Sums of squares for a spin-½ chain of period two with XIX, XXZ, YY and X terms

Each cell n ∈ ℤ has two spins ½, with Pauli matrices (Xₙ, Yₙ, Zₙ) and (X′ₙ, Y′ₙ, Z′ₙ), and

H = Σₙ [−X′ₙX′ₙ₊₁ + XₙX′ₙZₙ₊₁ − 0.25 (YₙY′ₙ + X′ₙ)].

Bound the ground-state energy per cell, e, by writing H as a constant plus squares.

Bounds are rounded outwards (lower ones down, upper ones up), but values after ≈ are rounded to the nearest. Gaps come from the printed numbers.

Term by term, e ≥ −2.5. Anticommuting terms do better, with a term shared among its translates where that helps: (−X′₁X′₂ − 0.25Y₁Y′₁)² = 1.0625 and (0.5X₁X′₁Z₂ + 0.5X₂X′₂Z₃)² = 0.5, which leaves −0.25X′₁, so e ≥ −0.25 − √1.0625 − √0.5 ≥ −1.988.

A square A†A has a nonnegative mean, and a Pauli string's lies in [−1, 1]. Write ≃ for equality once summed over translates.
A = 3 + 2X₁X′₁Z₂ + 2X₂X′₂Z₃ has A†A = 17 + 12X₁X′₁Z₂ + 12X₂X′₂Z₃ ≃ 17 + 24X₁X′₁Z₂.
B = 6 − 2X′₁ − Y₁Y′₁ − 4X′₁X′₂ has B†B = 57 − 24X′₁ + 16X′₂ − 12Y₁Y′₁ − 48X′₁X′₂ ≃ 57 − 8X′₁ − 12Y₁Y′₁ − 48X′₁X′₂.
The summand of H is then ≃ (1/24) A†A + (1/48) B†B − 91/48 − (1/12) X′₁, so e ≥ −91/48 − 1/12 = −95/48 ≈ −1.9792.

Matrix-product states of bond dimension χ give e ≤ −1.890 (χ = 2), −1.897 (χ = 4) and −1.898 (χ = 8 to 32). From its unrounded means, the best has ⟨A†A⟩ = 1.76 and ⟨B†B⟩ = 0.357. With their weights these contribute 0.073 + 0.007 = 0.080, which up to rounding is its excess over −95/48. The best product state found has −1.750, which puts the correlation energy at about 0.148. Gaps to −1.898 below are fractions of that.

A semidefinite program finds the best squares built from all strings, of limited length, in a window of sites (ordered 1, 1′, 2, …), with leftover terms of H bounded by their size:

most factors | most sites spanned | window | strings | e ≥ | gap | time
1 | 1 | 4 | 13 | −2.354 | 308% | 0.01 s
1 | 1 | 12 | 37 | −2.354 | 308% | 0.01 s
2 | 2 | 4 | 40 | −2.260 | 245% | 0.02 s
2 | 2 | 10 | 112 | −2.25001 | 238% | 0.03 s
2 | 3 | 6 | 100 | −1.970 | 49% | 0.03 s
3 | 3 | 4 | 112 | −2.260 | 245% | 0.02 s
3 | 3 | 6 | 208 | −1.969 | 48% | 0.05 s
2 | 3 | 10 | 184 | −1.970 | 49% | 0.04 s
3 | 3 | 8 | 304 | −1.969 | 48% | 0.09 s
3 | 3 | 12 | 496 | −1.969 | 48% | 0.1 s
3 | 4 | 6 | 397 | −1.969 | 48% | 0.1 s
4 | 4 | 6 | 640 | −1.969 | 48% | 0.3 s
4 | 4 | 8 | 1024 | −1.969 | 48% | 1 s

So −1.969 ≤ e ≤ −1.898. The lower bound comes from the row (4, 4, 8), by a separate certificate that is not printed.

uncertified mean | best row's optimum | trial state
X′ₙX′ₙ₊₁ | 0.992 | 0.991
XₙX′ₙZₙ₊₁ | −0.705 | −0.635
YₙY′ₙ | 0.088 | 0.092
X′ₙ | 0.996 | 0.996